The 4dσ level of BeLi⁶⁺ at R = 8 bohr

An electron in ℝ³ has H = −½Δ − 4/r_A − 3/r_B in atomic units, with A and B fixed 8 apart. In ξ = (r_A+r_B)/8 and η = (r_B−r_A)/8, 4dσ has axial angular momentum m = 0, one node in ξ and 2 nodes in η. We enclose the 4dσ eigenvalue E.

Bounds are rounded outwards (lower ones down, upper ones up). Gaps and percentages come from the printed numbers, unless stated otherwise.

At R = 0 the level is the 4d state of charge 7, at −49/32. 2sσ, 3pσ and 4dσ never cross, so at large R they end at −2 (n = 2 on A), −9/8 (n = 2 on B) and −8/9 (n = 3 on A), 4dσ with parabolic numbers n₁ = 1, n₂ = 1. The multipole series −8/9 − 3/R + 27/(4R³) estimates −1.2507, without proof.

With E = −(1/32)p², 2r_Ar_B(H−E) splits into
X = −∂(ξ²−1)∂ + p²(ξ²−1) − 56ξ on ξ > 1 and Y = −∂(1−η²)∂ + p²(1−η²) − 8η on |η| < 1.
Let α be X's second eigenvalue, and β Y's third. Both grow with p, and they cancel at the p of 4dσ. So any p and λ with α ≥ λ ≥ −β prove E ≥ −(1/32)p², and the reverse inequalities prove the reverse.

For a lower bound take p = 6.37 and λ = −26.5, and put ν = 56/2p = 400/91 and x = 12.74(ξ−1). Expand in Laguerre functions, f = e^(−x/2) Σ cₖLₖ(x). X is the diagonal 25.48(k+1/2) − ν(ν−1) − 56, plus D†D with D = x d/dx + x/2 − 309/91. D†D is a sum of squares that link neighbouring k. Dropping the squares that reach k ≥ 3 can only lower X + 26.5. It leaves a diagonal tail ≥ 44.7 and this form, exact in the proof and rounded here:
−31.69c₀² − 6.206c₁² + 19.27c₂² + (3.396c₀ + c₁)² + (2.396c₁ + 2c₂)².
Gaussian elimination, here and below on the exact form, gives the pivots −20.2 (c₀), 1.11 (c₁), 2.50 (c₂). Each negative one counts an eigenvalue under λ, and with one negative pivot, α ≥ −26.5.

On series Σ (2l+1)uₗPₗ(η) of Legendre polynomials, Y − 26.5 has the form Σ [(2l+1)(l²+l−34.5)uₗ² + 8(l+1)(uₗ−uₗ₊₁)² + 40.5769(l+1)(l+2)(uₗ−uₗ₊₂)²/(2l+3)]. Dropping the squares that reach l ≥ 10 leaves a tail ≥ 75.5 and this symmetric 10×10 band matrix:
l | diagonal | to l+1 | to l+2 | pivot
0 | 0.5513 | −8 | −27.05 | 0.551
1 | −24.81 | −16 | −48.69 | −141
2 | −5.888 | −24 | −69.56 | −149
3 | 37.36 | −32 | −90.17 | 147
4 | 121.7 | −40 | −110.7 | 103
5 | 259.8 | −48 | −131.1 | 119
6 | 463.7 | −56 | −151.5 | 160
7 | 745.4 | −64 | −171.9 | 301
8 | 925.0 | −72 | – | 536
9 | 1298 | – | – | 1104
With 2 negative pivots, β ≥ 26.5 and E ≥ −(1/32)(6.37)² ≥ −1.269.

For an upper bound keep every square, but set the coefficients with k ≥ 3 or l ≥ 10 to zero, which can only raise α and β. At p = 6.33, λ = −26.5 and ν = 2800/633, X + 26.5 gives
−31.98c₀² − 6.663c₁² + 18.66c₂² + (3.423c₀ + c₁)² + (2.423c₁ + 2c₂)² + (1.423c₂)²,
with pivots −20.3 (c₀), 0.788 (c₁), −5.12 (c₂), so α < −26.5. Y − 26.5 gives Σ [(2l+1)(l²+l−34.5)uₗ² + 8(l+1)(uₗ−uₗ₊₁)² + 40.0689(l+1)(l+2)(uₗ−uₗ₊₂)²/(2l+3)]:
l | diagonal | to l+1 | to l+2 | pivot
0 | 0.2126 | −8 | −26.71 | 0.213
1 | −25.42 | −16 | −48.08 | −326
2 | −7.098 | −24 | −68.69 | −169
3 | 35.62 | −32 | −89.04 | 137
4 | 119.5 | −40 | −109.3 | 96.7
5 | 257.0 | −48 | −129.5 | 108
6 | 460.4 | −56 | −149.6 | 116
7 | 741.7 | −64 | −169.7 | 82.8
8 | 1113 | −72 | – | −786
9 | 1586 | – | – | 2141
With 3 negative pivots, β < 26.5 and E < −1.252.

Keeping N Laguerre and L Legendre terms, and tuning p, gives these bounds on E. The spreads are the distances between the two bounds on α, and on β, at the true p.
N | L | α spread | β spread | lower | upper | gap/(−E) | time
0 | 0 | – | – | −3.40 | none | – | 6 ms
3 | 4 | 0.08 | 23 | −2.11 | −1.07 | 83% | 9 ms
3 | 6 | 0.08 | 6 | −1.41 | −1.21 | 16% | 7 ms
3 | 8 | 0.08 | 0.8 | −1.283 | −1.255 | 2.2% | 8 ms
3 | 10 | 0.08 | 0.02 | −1.2607 | −1.2578 | 0.23% | 8 ms
4 | 12 | 4×10⁻⁵ | 0.0003 | −1.2582399 | −1.2582313 | 0.00068% | 9 ms
5 | 14 | 3×10⁻⁸ | 1×10⁻⁶ | −1.258232088 | −1.258232047 | 3.3×10⁻⁶% | 10 ms
The first row, with no squares, solves 6p + 28/p − 784/p² = 58. With long cuts but one whole group of squares omitted, the bound is −2.45 without p²(1−η²) (95% too low), −1.42 without D†D (13% too low) and −1.335 without 8(1−η) (6.1% too low). The estimate −1.2507 was 0.60% too high.

Uncertified, the eigenfunctions of X and Y for 4dσ have ⟨ξ⟩ = 1.272, ⟨ξ²⟩ = 1.665, ⟨η⟩ = 0.710 and ⟨η²⟩ = 0.547. So ⟨1/r_A⟩ = (1/4)(1.272 + 0.710)/(1.665 − 0.547) = 0.443, ⟨1/r_B⟩ = (1/4)(1.272 − 0.710)/(1.665 − 0.547) = 0.126. Their unrounded values give ⟨−½Δ⟩ = 0.892 and, by the virial theorem, dE/dR = 0.046.

Changing B's charge at R = 8, cuts that reach a gap of 0.01% before rounding give:
Z_B | p | N | L | E
0 | 4.0 | 4 | 12 | [−0.50001, −0.49999]
0.75 | 4.4 | 4 | 11 | [−0.60406, −0.60399]
1.5 | 4.8 | 4 | 11 | [−0.72453, −0.72448]
2.25 | 5.8 | 4 | 9 | [−1.0644, −1.0643]
3 | 6.3 | 4 | 11 | [−1.2584, −1.2582]
3.75 | 6.6 | 4 | 11 | [−1.3538, −1.3536]